Casimir inequalities for a spin-(3/2, 2, ½, ½) Heisenberg strip with four sites, one triangle and one hexagon per cell

Each cell n ∈ ℤ has spins aₙ, bₙ, cₙ and dₙ of lengths 3/2, 2, ½ and ½ (ħ = 1), and

H = Σₙ [aₙ·bₙ + 2 (aₙ·cₙ + bₙ·cₙ + cₙ·dₙ + dₙ·dₙ₊₁) + aₙ·aₙ₊₁].

Bound the ground-state energy per cell, e, in exact rationals by adding angular momenta.

Bounds are rounded outwards (lower ones down, upper ones up), but a fraction's decimal after ≈ is rounded to the nearest. The gap and percentages come from the printed bounds, and the one after “at most” is rounded up.

Averaged over n, let x = ⟨aₙ·bₙ⟩, y = ⟨aₙ·cₙ⟩, z = ⟨aₙ·aₙ₊₁⟩, u = ⟨bₙ·cₙ⟩, v = ⟨cₙ·dₙ⟩ and w = ⟨dₙ·dₙ₊₁⟩, so that e = x + 2y + z + 2u + 2v + 2w. A block here is two groups of spins, with one coupling inside each and one between them. The pairs in a group of total length A add up to [A(A + 1) − Σs(s + 1)]/2, and groups of lengths A ≥ B have a scalar product in [−B(A + 1), AB]. A block's lowest level is a linear inequality on the means, and a linear program combines these.

Single bonds give x ≥ −9/2, y ≥ −5/4, z ≥ −15/4, u ≥ −3/2, v ≥ −3/4 and w ≥ −3/4, so e ≥ −9/2 − 5/2 − 15/4 − 3 − 3/2 − 3/2 = −67/4 = −16.75.

Blocks of three spins:
- With a₁ + b₁ of length ½, 3/2, 5/2 or 7/2, 3 c₁·(a₁ + b₁) + a₁·b₁ is at least −9/4 − 9/2 = −27/4, −15/4 − 3 = −27/4, −21/4 − 1/2 = −23/4 or −27/4 + 3 = −15/4, so x + 3y + 3u ≥ −27/4 (the last optimum had −51/4).
- a₁·(b₁ + a₂) ≥ −3/2×(7/2 + 1), so x + z ≥ −27/4 (was −33/4).
- a₂·(a₁ + a₃) ≥ −3/2×(3 + 1), so z ≥ −3 (was −15/4).
- d₂·(d₁ + c₂) ≥ −½×(1 + 1), so v + w ≥ −1 (was −3/2).
Then e = (2/3)(x + 3y + 3u) + (1/3)(x + z) + (2/3)z + 2(v + w) ≥ −9/2 − 9/4 − 2 − 2 = −43/4 = −10.75. An optimal point is x = −15/4, y = 1/4, z = −3, u = −5/4, v = −1/2, w = −1/2.

Blocks of four spins:
- a₂·(a₁ + b₂ + a₃) ≥ −3/2×(5 + 1), so x + 2z ≥ −9 (was −39/4).
Then e = (2/3)(x + 3y + 3u) + (1/3)(x + 2z) + (1/3)z + 2(v + w) ≥ −9/2 − 3 − 1 − 2 = −21/2 = −10.5. An optimal point is x = −3, y = −3/4, z = −3, u = −1/2, v = −3/4, w = −1/4. Such blocks of five or six gain nothing in x, y, z, u, v and w alone.

Bring in the uncoupled p = ⟨bₙ·dₙ⟩ and q = ⟨aₙ·dₙ⟩, which must cancel in the end:
- With a₁ + b₁ + d₁ of length 0, 1, 2, 3 or 4, 4 c₁·(a₁ + b₁ + d₁) + a₁·b₁ + a₁·d₁ + b₁·d₁ is at least −21/4, −33/4, −33/4, −29/4 or −21/4, so x + 4y + 4u + 4v + p + q ≥ −33/4.
- With a₁ + b₁ of length ½, 3/2, 5/2 or 7/2, −3 d₁·(a₁ + b₁) + a₁·b₁ is at least −3/4 − 9/2 = −21/4, −9/4 − 3 = −21/4, −15/4 − 1/2 = −17/4 or −21/4 + 3 = −9/4, so x − 3p − 3q ≥ −21/4.
- d₂·(d₁ + c₂ + d₃) ≥ −½×(3/2 + 1), so v + 2w ≥ −5/4.
Then e = (1/3)(x + 3y + 3u) + (1/4)(x + 4y + 4u + 4v + p + q) + (1/3)(x + 2z) + (1/12)(x − 3p − 3q) + (1/3)z + (v + 2w) ≥ −9/4 − 33/16 − 3 − 7/16 − 1 − 5/4 = −10. An optimal point is x = −3, y = −3/4, z = −3, u = −1/2, v = −1/4, w = −1/2, p = 0, q = 3/4.

All two-group blocks of up to six among nine consecutive spins (ordered a₁, b₁, c₁, d₁, a₂, …), with 26 unknowns, give e ≥ −39/4 = −9.75 from 8 inequalities, a separate certificate that is not printed. The uncoupled p and q were picked with hindsight, by trying subsets of the means in this program's certificate.

From above, take products of blocks in which two groups at full length are coupled to their least total spin. The projection theorem gives the moments, and a bond between blocks has their product. Periods of 1 and 2 cells were searched.
- Single spins, repeated every two cells: point a₁, c₁, b₂, d₂ up and b₁, d₁, a₂, c₂ down. Then x = −3, y = 3/4, z = −9/4, u = −1, v = −1/4 and w = −1/4, so e ≤ −27/4 = −6.75.
- Pairs, repeated every two cells: couple b₁ with c₁ to total spin 3/2, pointing down, so that ⟨b₁·c₁⟩ = −3/2, ⟨bᶻ₁⟩ = −9/5 and ⟨cᶻ₁⟩ = 3/10; likewise b₂ with c₂, pointing up; point a₁, d₂ up and d₁, a₂ down. Then x = −27/10, y = 9/20, z = −9/4, u = −3/2, v = −3/20 and w = −1/4, so e ≤ −157/20 = −7.85.
- Up to five spins, repeated every two cells: couple b₁ + d₁ (spin 5/2) with c₁ to total spin 2, pointing down, so that ⟨b₁·c₁⟩ = −7/5, ⟨c₁·d₁⟩ = −7/20, ⟨bᶻ₁⟩ = −28/15, ⟨dᶻ₁⟩ = −7/15 and ⟨cᶻ₁⟩ = 1/3; likewise b₂ + d₂ with c₂, pointing up; point a₁ up and a₂ down. Then x = −14/5, y = 1/2, z = −9/4, u = −7/5, v = −7/20 and w = −49/225, so e ≤ −7187/900 ≈ −7.9856.

Numerically, weighted clusters of 9 spins certify e ≥ −9.771 (0.2 s for the best cluster tried), and a matrix-product state of bond dimension 32 certifies e ≤ −9.048 (2 s). The gap between the rational bounds −39/4 (from all two-group blocks) and −7187/900 is 1.7644, about 20% of |e| ≈ 9.048. By the numerical bounds, the rational lower bound's own error is at most 40% of that gap.

The matrix-product state has x = −3.3744, y = 0.4381, z = −2.4848, u = −1.3656, v = −0.2915, w = −0.3756, p = 0.7277 and q = −0.3824 (uncertified). Its excess over −10, which includes its own error, is the sum of each inequality's slack times its multiplier:

inequality | slack | multiplier | product
x + 3y + 3u ≥ −27/4 | 0.5931 | 1/3 | 0.1977
x + 4y + 4u + 4v + p + q ≥ −33/4 | 0.3449 | 1/4 | 0.0862
x + 2z ≥ −9 | 0.6560 | 1/3 | 0.2187
x − 3p − 3q ≥ −21/4 | 0.8397 | 1/12 | 0.0700
z ≥ −3 | 0.5152 | 1/3 | 0.1717
v + 2w ≥ −5/4 | 0.2073 | 1 | 0.2073

These products, from the rounded means, add up to 0.9516.

With coupling J on the y, u, v and w bonds, e = x + Jy + z + Ju + Jv + Jw. Keep to coupled pairs. Other blocks then matter too:
- With b₁ + c₁ of length 3/2 or 5/2, 5 a₁·(b₁ + c₁) + 3 b₁·c₁ is at least −75/4 − 9/2 = −93/4 or −105/4 + 3 = −93/4, so 5x + 5y + 3u ≥ −93/4.
- c₁·(b₁ + d₁) ≥ −½×(5/2 + 1), so u + v ≥ −7/4.
- With a₁ + c₁ of length 1 or 2, 2 b₁·(a₁ + c₁) + 3 a₁·c₁ is at least −6 − 15/4 = −39/4 or −12 + 9/4 = −39/4, so 2x + 3y + 2u ≥ −39/4.
- With a₁ + b₁ of length ½, 3/2, 5/2 or 7/2, 5 c₁·(a₁ + b₁) + a₁·b₁ is at least −15/4 − 9/2 = −33/4, −25/4 − 3 = −37/4, −35/4 − 1/2 = −37/4 or −45/4 + 3 = −33/4, so x + 5y + 5u ≥ −37/4.

J | optimal x, y, z, u, v, w | e ≥
0 to 1/2 | −9/2, 9/20, −9/4, −1, −3/4, −1/4 | −27/4 − (31/20)J
1/2 to 3/4 | −22/5, 7/20, −23/10, −1, −3/4, −1/4 | −67/10 − (33/20)J
3/4 to 3/2 | −4, 1/12, −5/2, −1, −3/4, −1/4 | −13/2 − (23/12)J
3/2 to 4 | −3, −3/4, −3, −1/2, −3/4, −1/4 | −6 − (9/4)J